Freezing one spin at a time: a lower bound for a 12-site piece of the triangular lattice in the Hubbard model

The sites, with one orbital each, lie on a triangular grid:

 1   2   3   4   5
   6   7   8   9
    10  11  12

The 23 nearest-neighbour bonds are 1–2–3–4–5, 6–7–8–9, 10–11–12, 1–6, 2–6, 2–7, 3–7, 3–8, 4–8, 4–9, 5–9, 6–10, 7–10, 7–11, 8–11, 8–12 and 9–12. The Hamiltonian is H = −t Σ hᵢⱼ + U Σ nᵢ↑nᵢ↓, where hᵢⱼ = Σσ (c†ᵢσ cⱼσ + h.c.) hops along a bond. Here t = 1 and U = 2, so energies are in units of t.

We bound E₀, the lowest energy of this finite lattice model with 12 electrons, from below using only 12×12 matrices.

Bounds are rounded outwards (lower ones down, upper ones up), unless marked “about”. Gaps and percentages come from the printed numbers.

The one-electron levels are −4.236, −2.756, −1.649, −0.897, −0.516, 0.673, 0.737, 1.179, 1.479, 1.682, 2.121 and 2.184, so 12 free electrons close a shell below a gap of 0.064. Minimizing the one-body part and the interaction separately gives about −18.76. From above, the best determinant found, with Sᶻ = 1, gives −12.906 and a Lanczos vector of spin 1 over 853,776 determinants gives E₀ ≤ −13.425, a correlation energy of 0.519.

Every multiplet has a state with six electrons of each spin. Write H = H↑ + H↓, where H↑ has the up spins' one-body terms and half of the interaction. The down electrons don't move in H↑ (a Falicov–Kimball model), so its minimum is found by freezing them on six sites, raising those by 1, and filling the lowest six levels. H↓ has the same minimum. There are 924 patterns, in 472 symmetry classes, and all were bounded in interval arithmetic in 0.02 s. These are the lowest eight and the highest two. A bond is cut if just one of its ends holds a frozen electron.

frozen on | equivalent patterns | bonds cut | moving electrons there | energy ≥
{3, 6, 7, 8, 9, 11} | 1 | 14 | 1.88 | −7.1943
{2, 6, 7, 8, 9, 11} | 2 | 14 | 1.88 | −7.1570
{2, 4, 7, 8, 9, 10} | 2 | 15 | 1.83 | −7.1498
{2, 4, 7, 8, 10, 12} | 1 | 16 | 1.84 | −7.1375
{3, 4, 6, 7, 9, 11} | 2 | 16 | 1.87 | −7.1367
{6, 7, 8, 9, 10, 11} | 2 | 11 | 1.99 | −7.1257
{2, 4, 6, 7, 8, 9} | 1 | 14 | 1.89 | −7.1017
{2, 3, 4, 6, 7, 8} | 2 | 10 | 1.98 | −7.0858
{1, 4, 5, 6, 10, 12} | 2 | 12 | 2.41 | −6.5201
{1, 5, 6, 9, 10, 12} | 1 | 10 | 2.33 | −6.4877

With {3, 6, 7, 8, 9, 11} frozen, the filled levels are −3.568, −2.333, −1.318, −0.445, −0.329 and 0.798, and the next is 1.347. Before rounding, the filled levels add up to the table's first energy, so E₀ ≥ 2×(−7.1943) = −14.3886. That closes 82% of the distance from −18.76 to the upper bound and leaves 186% of the correlation energy.

Nothing yet makes the frozen and the moving electrons share one density, as the two spins do at Sᶻ = 0 in any multiplet. Adding Σ wᵢ(nᵢ↑ − nᵢ↓) to H↑ and subtracting it from H↓ leaves H unchanged, and keeps the halves mirror images. A moving electron now pays wᵢ and a frozen one −wᵢ. The table gives mean densities per spin and site for the pattern above, each rounded on its own, and tuned values of w, with w₁ = 0.

equivalent sites | frozen | moving | trial state | w
1, 5 | 0 | 0.77 | 0.56 | 0
2, 4 | 0 | 0.64 | 0.50 | −0.1
3 | 1 | 0.39 | 0.49 | −0.13
6, 9 | 1 | 0.27 | 0.49 | −0.13
7, 8 | 1 | 0.34 | 0.42 | −0.19
10, 12 | 0 | 0.65 | 0.52 | −0.1
11 | 1 | 0.27 | 0.52 | −0.11

lowest patterns now | bonds cut | filled levels' sum ≥ | Σw over the pattern | energy ≥
{1, 3, 4, 7, 9, 10} | 15 | −7.6199 | −0.65 | −6.9699
{1, 3, 4, 9, 10, 11} | 15 | −7.5392 | −0.57 | −6.9692
{2, 5, 6, 8, 10, 12} | 16 | −7.5882 | −0.62 | −6.9682
{1, 4, 7, 8, 9, 10} | 15 | −7.6757 | −0.71 | −6.9657
{2, 4, 5, 7, 8, 10} | 15 | −7.6451 | −0.68 | −6.9651
{3, 4, 5, 6, 7, 11} | 14 | −7.6216 | −0.66 | −6.9616

So E₀ ≥ 2×(−6.9699) = −13.9398, and the gap shrinks by 47%, to 99% of the correlation energy. For other U and electron numbers N the same steps give:

U | N | a lowest pattern at w = 0 | bonds cut | E₀ ≥ | with tuned w | E₀ ≤ (determinant)
−4 | 12 | {1, 3, 5, 9, 10, 11} | 15 | −35.181 | −34.864 | −32.504
0.5 | 12 | {3, 6, 7, 8, 9, 11} | 14 | −17.544 | −17.380 | −17.236
4 | 12 | {2, 4, 7, 8, 9, 10} | 15 | −11.181 | −10.568 | −7.721
8 | 12 | {2, 4, 7, 8, 10, 12} | 16 | −7.428 | −6.806 | −3.929
16 | 12 | {2, 4, 7, 8, 10, 12} | 16 | −4.145 | −3.851 | −1.994
2 | 6 | {1, 5, 10} | 7 | −16.424 | −16.041 | −15.717
2 | 8 | {2, 5, 8, 10} | 15 | −17.270 | −17.019 | −16.361
2 | 10 | {2, 4, 7, 8, 11} | 14 | −16.919 | −16.606 | −15.889
2 | 14 | {2, 3, 4, 6, 7, 8, 9} | 10 | −10.805 | −10.136 | −8.950
2 | 16 | {2, 3, 4, 6, 7, 8, 9, 11} | 10 | −5.682 | −5.152 | −4.182
2 | 18 | {1, 2, 3, 4, 6, 7, 8, 10, 11} | 5 | 0.481 | 0.916 | 1.572